Making a bootstrap see the offset charge of a loop of three Josephson junctions

Superconducting islands 1 and 2 and the ground, 0, are joined by the junctions 1–0, 1–2 (two pairs at a time, flux phase π) and 2–0. A junction of the default area, 1, has capacitance C and Josephson energy 3, in units of e²/2C. H = 4(n − g)ᵀc⁻¹(n − g) + V, where c is the capacitance matrix in units of C, nⱼ = −i ∂/∂φⱼ counts Cooper pairs, with no cut-off, the offset charges are g = (0.3, 0), and
  V = −3 cos φ₁ − 3 cos φ₂ + 3 cos(2φ₁ − 2φ₂).
Bound the ground energy E₀.

Bounds, including those on ε, are rounded outwards (lower ones down, upper ones up). Gaps and percentages come from the printed numbers.

Here c = [2, −1; −1, 2], so the charging energy at g = 0 is (8n₁² + 8n₁n₂ + 8n₂²)/3. With the offsets it is (200n₁² + 200n₁n₂ + 200n₂² − 120n₁ − 60n₂ + 18)/75. With uⱼ = exp(iφⱼ), n − g has the same commutators as n, so squares alone can't prove more than the ground energy at g = 0. But charges are integers, which makes each of these products P nonnegative:
  n₁(n₁ − 1), n₂(n₂ − 1), (n₁ + n₂)(n₁ + n₂ − 1), (n₁ − n₂)(n₁ − n₂ − 1)

The bound that ignores the offset is min ε, where ε is the local energy of any exp F at g = 0. Take
  F = 0.42 cos φ₁ + 0.42 cos φ₂ − 0.23 cos(2φ₁ − 2φ₂)
  ∂₁F = −0.42 sin φ₁ + 0.46 sin(2φ₁ − 2φ₂)
  ∂₂F = −0.42 sin φ₂ − 0.46 sin(2φ₁ − 2φ₂)
  ε = (−1411 − 3525 cos φ₁ − 3525 cos φ₂ + 441 cos 2φ₁ + 441 cos(φ₁ + φ₂) − 441 cos(φ₁ − φ₂) + 441 cos 2φ₂ + 483 cos(2φ₁ − φ₂) + 483 cos(φ₁ − 2φ₂) + 1025 cos(2φ₁ − 2φ₂) − 483 cos(3φ₁ − 2φ₂) − 483 cos(2φ₁ − 3φ₂) + 529 cos(4φ₁ − 4φ₂))/1875
A sum of squares proves ε ≥ −3.8, so E₀ ≥ −3.8. With more harmonics,
  F = 0.59 cos φ₁ + 0.51 cos φ₂ − 0.03 cos(2φ₁ − φ₂) − 0.24 cos(2φ₁ − 2φ₂) + 0.01 cos(3φ₁ − 2φ₂) − 0.01 cos(4φ₁ − 4φ₂)
  ε = (−8436 − 10460 cos φ₁ − 12732 cos φ₂ + 3481 cos 2φ₁ + 3009 cos(φ₁ + φ₂) − 2451 cos(φ₁ − φ₂) + 2601 cos 2φ₂ + 648 cos(2φ₁ − φ₂) + 2852 cos(φ₁ − 2φ₂) − 582 cos(3φ₁ − φ₂) + 2680 cos(2φ₁ − 2φ₂) − 1432 cos(3φ₁ − 2φ₂) − 2484 cos(2φ₁ − 3φ₂) + 263 cos(4φ₁ − 2φ₂) + 51 cos(3φ₁ − 3φ₂) + 636 cos(4φ₁ − 3φ₂) + 236 cos(3φ₁ − 4φ₂) − 27 cos(5φ₁ − 3φ₂) − 896 cos(4φ₁ − 4φ₂) − 476 cos(5φ₁ − 4φ₂) − 204 cos(4φ₁ − 5φ₂) + 7 cos(6φ₁ − 4φ₂) + 36 cos(6φ₁ − 5φ₂) + 384 cos(6φ₁ − 6φ₂) − 20 cos(7φ₁ − 6φ₂) + 16 cos(8φ₁ − 8φ₂))/7500
Now ε ≥ −3.38, so E₀ ≥ −3.38. On the charge states (0, −1), (0, 0), (0, 1), (1, −1), (1, 0),
  H = [278/75, −1.5, 0, −1.5, 0; −1.5, 0.24, −1.5, 0, −1.5; 0, −1.5, 158/75, 0, 0; −1.5, 0, 0, 158/75, −1.5; 0, −1.5, 0, −1.5, 98/75],
and the vector (0.37, 1, 0.38, 0.39, 0.66) gives E₀ ≤ −1.86.

Level L imposes ⟨O†O⟩ ≥ 0 on products of up to L of V's exponentials, or up to L − 1 and one charge, and ⟨O†PO⟩ ≥ 0 on products of up to L − 1. The duals are checked exactly. The gap is the distance to the best upper bound, relative to the shift E₀(g) − E₀(0) ≈ 0.0326.

L | free moments | lower bound without P | with P | gap | seconds
1 | 23 | −4.274 | −4.274 | 49 | 0.04
2 | 138 | −2.77964 | −2.75569 | 2.2 | 1

A trial state with all |nⱼ| ≤ 15 gives E₀ ≤ −2.684. At g = 0, the last bound without P and a similar trial state put E₀(0) in [−2.77964, −2.71725], so these bounds don't prove that the shift is positive. At level 2 the heaviest term with P is about 0.75 O†PO, with P = n₁(n₁ − 1) and O ≈ 1 − 0.1u₁ − 0.2u₁⁻¹ + 0.1u₁²u₂⁻² + 0.1u₁⁻²u₂², rounded to tenths and without any smaller terms.

kept at level 2 (selected cases) | lower bound | part of the full gain
no P | −2.77964 | 0%
only ⟨P⟩ ≥ 0 | −2.77964 | 0%
only single islands' P | −2.75569 | 100%
only P = n₁(n₁ − 1) | −2.75569 | 100%
only P = n₂(n₂ − 1) | −2.77964 | 0%
only P = (n₁ + n₂)(n₁ + n₂ − 1) | −2.77734 | 9.6%
everything | −2.75569 | 100%

The last optimum without P has ⟨n⟩ = g, and its least ⟨P⟩ is ⟨n₁(n₁ − 1)⟩ = 0.13, so ⟨P⟩ ≥ 0 by itself doesn't exclude it.

As the first offset varies:

g₁ | E₀, from level 2 and a trial state
0 | [−2.780, −2.717]
0.1 | [−2.780, −2.712]
0.2 | [−2.775, −2.700]
0.4 | [−2.738, −2.671]